A parabolic quantum dot with Dresselhaus coupling in a magnetic field

An electron in the continuum plane has H = ½π² + 18r² + (1/3)(σ_xπ_x − σ_yπ_y), with π = p + 1.75(−y, x) for a field B = 3.5, Pauli matrices σ and ħ = m = e = 1. Enclose E, the lowest level with J = L_z − σ_z/2 = 3/2.

Bounds, including intermediate ones, are rounded outwards (lower ones down, upper ones up). Relative gaps and percentages come from the printed numbers.

The Fock–Darwin frequencies are Ω = √(36 + 3.0625) = 6.25 and Ω ± B/2 = 8 and 4.5. With n₊ and n₋ circular quanta, L_z = n₊ − n₋ and the energy is 6.25 + 8n₊ + 4.5n₋. The coupling raises n₊ while turning ↓ to ↑, with the squared element (1/3·8)²(n₊ + 1)/6.25 = (256/225)(n₊ + 1), and raises n₋ while turning ↑ to ↓, with 0.36(n₋ + 1). The sector is a chain with energies aᵢ and bonds bᵢ from i to i + 1:
i | n₊, n₋, spin | aᵢ | bᵢ²
0 | 1, 0, ↓ | 14.25 | 512/225
1 | 2, 0, ↑ | 22.25 | 0.36
2 | 2, 1, ↓ | 26.75 | 256/75
3 | 3, 1, ↑ | 34.75 | 0.72
4 | 3, 2, ↓ | 39.25 | 1024/225
5 | 4, 2, ↑ | 47.25 | 1.08

Read as a gauge field, the coupling costs 1/9, and the diamagnetic inequality gives H ≥ 6 − 1/9 = 53/9. Completing a square on each mode instead leaves 6.25 − 32/225 for ↓ and 6.25 − 0.08 for ↑, so H ≥ 5497/900.

Cutting the chain gives upper bounds. For lower bounds, Cauchy–Schwarz trades each bond b of the tail for shifts −w and −b²/w of its two sites. If the tail then stays above ε, there are at most as many levels below ε as negative pivots dᵢ = aᵢ − ε − bᵢ²/dᵢ₊₁.

Keep 3 sites, with w alternating between 0.17 and 0.029 from b₂ on. Site 3 becomes 34.75 − 0.029 − (256/75)/0.17 ≥ 14.642568, and site 4 becomes 39.25 − 0.17 − 0.72/0.029 ≥ 14.252413. Every two sites these rise by 5.8 and 0.086. At ε = 13.974086:
  d₂ = 12.775914 − 0.17 ≈ 12.606
  d₁ = 8.275914 − 0.36/12.606 ≈ 8.247356
  d₀ = 0.275914 − (512/225)/8.247356 ≈ 0.00000066
With no negative pivots, E ≥ 13.974086. The plain cut at ε = 13.974099 has
  d₂ = 12.775901
  d₁ = 8.275901 − 0.36/12.7759 ≈ 8.24772295
  d₀ = 0.275901 − (512/225)/8.24772295 ≈ −0.000000066
With one negative pivot, E ≤ 13.974099.

Keep 4 sites, with w alternating between 0.029 and 0.14 from b₃ on. Site 4 becomes 39.25 − 0.14 − 0.72/0.029 ≥ 14.282413793, and site 5 becomes 47.25 − 0.029 − (1024/225)/0.14 ≥ 14.713063492. Every two sites these rise by 0.086 and 4.4. At ε = 13.974087037:
  d₃ = 20.775912963 − 0.029 ≈ 20.74691
  d₂ = 12.775912963 − (256/75)/20.74691 ≈ 12.6113905
  d₁ = 8.275912963 − 0.36/12.6113905 ≈ 8.2473673399
  d₀ = 0.275912963 − (512/225)/8.2473673399 ≈ 0.00000000050
With no negative pivots, E ≥ 13.974087037. The plain cut at ε = 13.974087055 has
  d₃ = 20.775912945
  d₂ = 12.775912945 − (256/75)/20.7759129 ≈ 12.61162012
  d₁ = 8.275912945 − 0.36/12.61162012 ≈ 8.2473678416
  d₀ = 0.275912945 − (512/225)/8.2473678416 ≈ −0.00000000071
With one negative pivot, E ≤ 13.974087055.

In exact arithmetic, with gaps relative to the oscillator energy 6.25:
sites | first w | lower | upper | relative gap | seconds
1 | 0.28 | 13.96 | 14.26 | 0.048 | 0.04
2 | 0.029 | 13.97407 | 13.97501 | 1.5e-4 | 0.04
3 | 0.17 | 13.974086 | 13.974099 | 2.1e-6 | 0.04
4 | 0.029 | 13.974087037 | 13.974087055 | 2.9e-9 | 0.04

The eigenstate's weights on sites 0 to 3 are about 0.9675, 0.0324, 7.3e-5 and 5.8e-7 (uncertified). They give ⟨σ_z⟩ ≈ −0.935. Second-order perturbation theory from site 0 gives 14.25 − (512/225)/8 ≈ 13.96556, which is below the best lower bound by 0.14% of 6.25.

The lowest level at six values of J:
J | without the coupling | lower | upper
3/2 | 14.25 | 13.97408 | 13.97409
1/2 | 6.25 | 6.10973 | 6.10974
−1/2 | 6.25 | 6.16981 | 6.16982
−3/2 | 10.75 | 10.59235 | 10.59236
−5/2 | 15.25 | 15.01737 | 15.01738
−7/2 | 19.75 | 19.44464 | 19.44465
Of these, J = 1/2 is the lowest. Any other J has n₊ ≥ 2 or n₋ ≥ 4, so its quanta carry at least 16. Completing squares with a share 0.1 of that energy absorbs the coupling, and leaves at least 6.25 + 0.9·16 + min(−(32/225)/0.1, −0.08/0.1) ≥ 19.227, so J = 1/2 is the ground state.